Forces and potentials from energy bounds for ¹Σ⁺ and ³Σ⁺ in He₃H⁵⁺ (line, R = 0.8 bohr)

Two electrons move in the continuum around fixed nuclei: He(1), He(2), H and He(3) lie on a line in that order, with spacing R, where R = 0.8. In atomic units Ĥ = h₁ + h₂ + 1/r₁₂, with h = −∇²/2 − 2/r_He(1) − 2/r_He(2) − 1/r_H − 2/r_He(3). Energies omit the nuclear repulsion, 2·2/0.8 + 4/0.8 + 2/1.6 + 4/1.6 + 4/2.4 ≈ 15.417. The point group is C∞v, of whose rotations about the z axis only multiples of 45° are used to sort the states. In each of the sectors ¹Σ⁺ (totally symmetric) and ³Σ⁺, the levels are E₀ ≤ E₁ ≤ …, with each multiplet counted once. What does an enclosure of E₀ prove about the exact state?

Bounds are rounded outwards (lower ones and ρ down, upper ones up), and the factor 2λ + 2c − s is rounded up. Relative widths come from the printed numbers.

Certified lower bounds on the levels of h include −6.979 (1σ), −5.547 (2σ), −4.247 (3σ) and −2.853 (4σ). Their sums bound the levels of Ĥ, as the repulsion is positive. Bazley's projection, 1/r₁₂ ≥ (Q r₁₂ Q)⁻¹ with Q spanned by the pairs of 21 orbitals, restores part of it:

sector | some low configurations without repulsion | Bazley's E₀ ≥ | Bazley's E₁ ≥
¹Σ⁺ | (1σ)² −13.958, 1σ 2σ −12.526, 1σ 3σ −11.226 | −12.766 | −11.602
³Σ⁺ | 1σ 2σ −12.526, 1σ 3σ −11.226, 1σ 4σ −9.832 | −11.867 | −10.493

A normalized ψ of K correlated Gaussians has λ = ⟨Ĥ⟩ and r = (Ĥ − λ)ψ. Even with half its kinetic energy, h is certified to stay above −9.7. So with T the electrons' kinetic energy and any s > 0, Ĥ + c ≥ (T + s)/2 for c = 19.4 + s/2. Given ρ ≤ E₁ and μ ≥ ⟨r|(Ĥ + c)⁻¹|r⟩, the weighted Temple inequality bounds λ − E₀ by ε = μ(ρ + c)/(ρ − λ). Where Bazley's bound on E₀ is closer, ε is the distance to that. The part χ of ψ orthogonal to the exact state lies above ρ and has ⟨χ|Ĥ − E₀|χ⟩ ≤ ε, so ‖χ‖² ≤ b = ε/(ρ − λ) and ⟨χ|T|χ⟩ ≤ τ = 2ε + (2λ + 2c − s)b. By hydrogen's inequality ⟨χ|1/r|χ⟩ ≤ ‖χ‖‖∇χ‖, its 1/r₁₂ is at most √(bτ), and its Σ1/r over both electrons twice that. For an operator A ≥ 0, √⟨A⟩ obeys the triangle inequality, so the exact mean lies between the two values (√⟨ψ|A|ψ⟩ ± √⟨χ|A|χ⟩)², once the larger is divided by 1 − b. Each step is rounded outwards, with μ covering the rounding of λ, and each ± has one more unit in its last digit for the rounding of the root before it.

¹Σ⁺ has ρ = −11.602, s = 2 and c = 20.4. Some smaller bases give:

K | λ | μ | ε | b | τ | √(T in ψ) ± √τ | exact T
32 | −12.681 | 0.0165 | 0.085 | 0.0788 | 1.23 | 2.19 ± 1.12 | [1, 12]
64 | −12.6862 | 0.00255 | 0.0207 | 0.0191 | 0.298 | 2.189 ± 0.547 | [2.6, 7.7]
128 | −12.68707 | 0.000276 | 0.00224 | 0.00207 | 0.0323 | 2.189 ± 0.181 | [4.0, 5.7]

At K = 256 (31 s), λ = −12.687160 and μ = 2.40×10⁻⁵. Rounding up, ε = 0.000195, b = 0.000195/1.085160 = 0.000180, τ = 2·0.000195 + 13.43·0.000180 = 0.00281 and √(bτ) = 0.000712.

A | mean in ψ | its root ± √(bound in χ) | exact mean | relative width
T | 4.79359 | 2.1894 ± 0.0532 | [4.56, 5.04] | 10%
1/r₁₂ | 1.13418 | 1.0650 ± 0.0268 | [1.07, 1.20] | 11%
Σ1/r_He(1) | 2.70529 | 1.6448 ± 0.0379 | [2.58, 2.84] | 9.6%
Σ1/r_He(2) | 3.81183 | 1.9524 ± 0.0379 | [3.66, 3.97] | 8.1%
Σ1/r_H | 2.50596 | 1.5830 ± 0.0379 | [2.38, 2.63] | 10%
Σ1/r_He(3) | 1.53737 | 1.2399 ± 0.0379 | [1.44, 1.64] | 13%

³Σ⁺ has ρ = −10.493, s = 5 and c = 21.9. Some smaller bases give:

K | λ | μ | ε | b | τ | √(T in ψ) ± √τ | exact T
32 | −11.846 | 0.0126 | 0.021 | 0.0156 | 0.278 | 2.336 ± 0.529 | [3.2, 8.4]
64 | −11.8511 | 0.00176 | 0.0148 | 0.0109 | 0.195 | 2.337 ± 0.443 | [3.5, 7.9]
128 | −11.85174 | 0.000192 | 0.00162 | 0.00120 | 0.0214 | 2.338 ± 0.148 | [4.7, 6.2]

At K = 256 (30 s), λ = −11.851814 and μ = 2.12×10⁻⁵. Rounding up, ε = 0.000178, b = 0.000178/1.358814 = 0.000131, τ = 2·0.000178 + 15.10·0.000131 = 0.00234 and √(bτ) = 0.000554.

A | mean in ψ | its root ± √(bound in χ) | exact mean | relative width
T | 5.46434 | 2.3376 ± 0.0485 | [5.23, 5.70] | 8.6%
1/r₁₂ | 0.64768 | 0.8048 ± 0.0237 | [0.610, 0.687] | 12%
Σ1/r_He(1) | 2.38975 | 1.5459 ± 0.0334 | [2.28, 2.50] | 9.2%
Σ1/r_He(2) | 2.92882 | 1.7114 ± 0.0334 | [2.81, 3.05] | 8.2%
Σ1/r_H | 2.54113 | 1.5941 ± 0.0334 | [2.43, 2.65] | 8.7%
Σ1/r_He(3) | 2.39279 | 1.5469 ± 0.0334 | [2.29, 2.50] | 8.8%

The total energy E is E₀ ∈ [λ − ε, λ] plus the centres' own [15.4166, 15.4167]. The virial theorem gives the force on a uniform stretch, −R dE/dR = E + ⟨T⟩:

state | E | E + ⟨T⟩ | dE/dR | the frame tends to
¹Σ⁺ | [2.7292, 2.7296] | [7.2892, 7.7696] | [−9.72, −9.11] | expand
³Σ⁺ | [3.5646, 3.5649] | [8.7946, 9.2649] | [−11.59, −10.99] | expand

The exact means are ordered (with overlapping ones in braces) as follows.
T: ¹Σ⁺ < ³Σ⁺
1/r₁₂: ³Σ⁺ < ¹Σ⁺
Σ1/r_He(1): ³Σ⁺ < ¹Σ⁺
Σ1/r_He(2): ³Σ⁺ < ¹Σ⁺
Σ1/r_H: {¹Σ⁺, ³Σ⁺}
Σ1/r_He(3): ¹Σ⁺ < ³Σ⁺